An electron in a hexagonal nanocrystal with 19 facets

In nm, the crystal is cut out by z ≥ −4, x ≤ 4, x − z ≤ 5 and x + 2z ≤ 9, with their images under rotations by 60° about z. Bound the lowest eigenvalue λ of the continuum −∇² with hard walls, and the confinement energy 38.1λ/m meV for an effective mass of m = 0.13 electron masses.

Bounds are rounded outwards (lower ones down, upper ones up). Gaps, percentages and energies in meV come from the printed bounds.

facet | copies | corners | area | distance from (0, 0, 1/2) | copies×area/distance
z = −4 | 1 | (−1, −√3/3, −4), (0, −2√3/3, −4), (1, −√3/3, −4), (1, √3/3, −4), (0, 2√3/3, −4), (−1, √3/3, −4) | 2√3 | 9/2 | 4√3/9
x = 4 | 6 | (4, −4√3/3, −1), (4, 4√3/3, −1), (4, 4√3/3, 5/2), (4, −4√3/3, 5/2) | 28√3/3 | 4 | 14√3
x − z = 5 | 6 | (1, −√3/3, −4), (1, √3/3, −4), (4, 4√3/3, −1), (4, −4√3/3, −1) | 5√6 | 11√2/4 | 120√3/11
x + 2z = 9 | 6 | (4, −4√3/3, 5/2), (4, 4√3/3, 5/2), (0, 0, 9/2) | 8√15/3 | 8√5/5 | 10√3

The volume is 3√3 + 224√3/3 + 55√3 + 128√3/3 = 526√3/3, and a ball of that volume has a lower level (Faber–Krahn), so λ ≥ 0.5676. A trial state that is constant on scaled copies of the surface gives λ ≤ π²Σ(area/distance)/(3×volume) ≈ π²×61.234/(3×303.69), at most 0.6634.

The section at height z has the area S = 50√3 + 20√3 z + 2√3 z² for −4 ≤ z ≤ −1, 32√3 for −1 ≤ z ≤ 5/2 and 162√3 − 72√3 z + 8√3 z² for 5/2 ≤ z ≤ 9/2. By Faber–Krahn in the plane it costs at least V = (2.4048255…)²π/S, so the lowest level of −f″ + Vf is a lower bound. With each slab's least V, integrate −f″ + Vf = 0.507f downwards from f(9/2) = 0:

down to z | largest S | V ≥ | −f′/f
4 | 3.464 | 5.24 | 2.73
3.5 | 13.86 | 1.31 | 1.36
3 | 31.18 | 0.582 | 0.835
2.5 | 55.43 | 0.327 | 0.522
2 | 55.43 | 0.327 | 0.341
1.5 | 55.43 | 0.327 | 0.212
1 | 55.43 | 0.327 | 0.109
0.5 | 55.43 | 0.327 | 0.017
0 | 55.43 | 0.327 | −0.074
−0.5 | 55.43 | 0.327 | −0.172
−1 | 55.43 | 0.327 | −0.288
−1.5 | 55.43 | 0.327 | −0.444
−2 | 42.44 | 0.428 | −0.624
−2.5 | 31.18 | 0.582 | −0.850
−3 | 21.65 | 0.839 | −1.17
−3.5 | 13.86 | 1.31 | −1.77
−4 | 7.794 | 2.33 | −4.30

With no node, λ ≥ 0.507. Among states even under x → −x and y → −y, Liu's Crouzeix–Raviart bound (10847 faces) puts the first two levels above 0.549 and 1.09. Given the second, Lehmann–Goerisch turns each Ritz upper bound into a lower one, here with polynomials on 61 tetrahedra:

degree | functions | lower | upper | gap/upper | time
2 | 68 | 0.572 | 0.609 | 6.1% | 20 ms
3 | 244 | 0.5907 | 0.5921 | 0.24% | 40 ms
4 | 596 | 0.59137 | 0.59164 | 0.046% | 90 ms
6 | 2072 | 0.591511 | 0.591551 | 0.0068% | 0.4 s

With 0.591511 ≤ λ ≤ 0.591551, the energy is 173.358 to 173.370 meV, of which Faber–Krahn proves 96% and the slices 86%. The lowest level that is odd under x → −x lies in [1.1685, 1.1700], by the same method, so it is 169.09 to 169.55 meV higher.